A two-dimensional exciton moving across a magnetic field

An electron and a hole with mass ratio m_h/m_e = 1 have pseudomomentum K = 0.25 across a field B = 1, which puts their guiding centres K/B = 0.25 apart. In units with reduced mass and Coulomb coupling 1, their relative motion has H = ½p² + 0.125(x − 0.25)² + 0.125y² − 1/r. Enclose E, the lowest level with odd parity under y → −y, in the 2D continuum.

Bounds, including intermediate ones, are rounded outwards (lower ones down, upper ones up), and each ε up to which W ≥ 0 is proved is rounded down. Gaps and percentages come from the printed numbers.

Expanded, H = H₀ − 1/r with H₀ = ½p² + 0.125r² − 0.0625x + 0.0078125. Its normal modes have Ω = 0.5 along x; Ω = 0.5 along y, with one quantum of 0.5 for the odd parity. So its spectrum in the sector starts at E₀ = 1.

Dropping the harmonic terms leaves the Coulomb level n = 3/2, so E ≥ −2/9. Giving 0.27p² to the attraction puts its level n = 3/2 at −(2/9)/0.54. Then H₀ − 0.27p² starts at 1·√0.46 ≥ 0.6782. Together, E ≥ 0.2666. From above, the trial function r e^(−λr) with n, abs(m) = 3/2, 1 has ⟨H⟩ = 0.5λ² − (2/3)λ + 0.0078125 + 0.625/λ², and λ = 1.3 gives E ≤ 0.3560.

To prove E ≥ ε, show that H − ε has no negative eigenvalue. For a share t of the kinetic energy, write H − ε = [t(p² + λ²)/2 − 1/r] + W. The bracket is diagonal in the Sturmians, which are Coulomb functions with the common exponent λ and ⟨1/r⟩ = 1. Its entries are tλn − 1, with n = radial nodes + |m| + ½, so only the first few are negative. If W ≥ 0, then W ≥ WP(PWP)⁻¹PW for any projector P (Aronszajn), and with P on a few Sturmians that leaves a finite matrix. For one function φ, with w = ⟨s, Wφ⟩ on each Sturmian s, the determinant changes sign, so that one negative eigenvalue is lifted, if ⟨φ, Wφ⟩ + Σw²/(tλn − 1) < 0. Sturmians left out of a table have w = 0.

Take t = 0.4154, λ = 1.5 and ε = 0.2968. Then H₀ − 0.2077p² starts at 1·√0.5846 ≥ 0.76459. That is at least ε + tλ²/2 = 0.764125, so W ≥ 0. For the single Sturmian φ with n, abs(m) = 3/2, 1,
  Wφ = [1.31535/r − 1.4139875 + 0.125r² − 0.0625x]φ.
The table has each operator's element between s and φ at λ = 1. By scaling, w is their sum with the weights −1.4139875/1.5 ≈ −0.94266, 0.125/1.5³ ≈ 0.037037 and −0.0625/1.5² ≈ −0.027778, plus 1.31535 for s = φ.
s (n, abs(m)) | overlap | r² | x | w | tλn − 1 | w²/(tλn − 1)
3/2, 1 | 3/2 | 15/2 | 0 | 0.17914 | −0.06535 | −0.49107
5/2, 1 | −√3/2 | −15√3/2 | 0 | 0.33524 | 0.55775 | 0.20150
5/2, 2 | 0 | 0 | 5√3/4 | −0.060141 | 0.55775 | 0.0064849
7/2, 1 | 0 | 15√6/4 | 0 | 0.34021 | 1.18085 | 0.098017
7/2, 2 | 0 | 0 | −√15/4 | 0.026896 | 1.18085 | 6.13e-4
9/2, 1 | 0 | −3√10/4 | 0 | −0.087841 | 1.80395 | 0.0042773
The last column and ⟨φ, Wφ⟩ = 0.17914 add up to −0.0010 < 0. That lifts the bracket's only negative entry, so E ≥ 0.2968.

Now P takes all Sturmians with n ≤ N. The upper bound is Rayleigh–Ritz's in the same shells, with its own λ, and both are checked in interval arithmetic.
N | functions | λ | t | lower | upper | gap/binding | seconds, given λ
3/2 | 1 | 1.5 | 0.4155 | 0.2970 | 0.356 | 0.084 | 0.02
5/2 | 3 | 2 | 0.2763 | 0.2979 | 0.310 | 0.017 | 0.02
7/2 | 6 | 2.4 | 0.2057 | 0.29845 | 0.3019 | 0.0049 | 0.02
11/2 | 15 | 2.4 | 0.2056 | 0.299163 | 0.29942 | 3.7e-4 | 0.03
15/2 | 28 | 2.4 | 0.2055 | 0.299196 | 0.299229 | 4.7e-5 | 0.03
21/2 | 55 | 3 | 0.1396 | 0.29921810 | 0.29921857 | 6.7e-7 | 0.04
The binding energy obeys 0.70078143 ≤ E₀ − E ≤ 0.70078190, and relative gaps use its lower end. The earlier lower bounds fall short of the best upper one by 74% (free atom), 4.7% (shared kinetic energy) and 0.35% (one-function projection).

Perturbation theory from −2/9 adds 181/128 at first order, and −14.13 (|m| = 1) and −0.06798 (|m| = 2) at second order. Its total, −13.0, is below the best lower bound by 1900% of the binding energy.

Keeping only the lowest angular momenta, at N = 15/2 and the same λ, with t searched afresh:
max abs(m) | its weight in ψ at N = 21/2 (uncertified) | lower | upper
1 | 0.9946 | 0.29857 | 0.3031
2 | 0.0053 | 0.299189 | 0.299249
3 | 1.5e-5 | 0.299196 | 0.299229
4 | 2.9e-8 | 0.299196 | 0.299229
5 | 4.5e-11 | 0.299196 | 0.299229

At N = 15/2 and λ = 2.4, a small t leaves more Sturmians with tλn < 1, and a large t makes W ≥ 0 fail sooner:
t | 1/(tλ) | W ≥ 0 is proved up to ε = | lower
0.02 | 20.8 | 0.9323 | none found
0.05 | 8.33 | 0.8306 | 0.270
0.1 | 4.17 | 0.6606 | 0.29906
0.2055 | 2.03 | 0.2995 | 0.299196
0.41 | 1.02 | −0.4127 | −0.413

The best Ritz function's moments (uncertified), with the first trial's in brackets, are ⟨1/r⟩ ≈ 0.794 (0.867), ⟨x²⟩ ≈ 0.713 (0.740), ⟨y²⟩ ≈ 2.09 (2.22) and ⟨x⟩ ≈ 0.122 (0).

Other levels, bounded the same way:
sector | level | lower | upper | level − E ≥ | ≤
even in y | 1 | −1.94762 | −1.94759 | −2.24684 | −2.24680

The sector's lowest level of H + gx is concave in g, and its slope is the mean ⟨x⟩. So the chords between lower bounds at ±g and E ≤ 0.29921857 enclose that mean.
g | lower at g | lower at −g | mean ≥ | ≤
0.02 | 0.30126512 | 0.29638275 | 0.102 | 0.142
0.002 | 0.29945816 | 0.29897011 | 0.1197 | 0.1243
0.0002 | 0.29924246 | 0.29919362 | 0.1194 | 0.1248
The exciton's velocity is dE/dK = 0.25·(0.25 − ⟨x⟩), so 0.0314 ≤ dE/dK ≤ 0.0326, against 0.0625 without the field.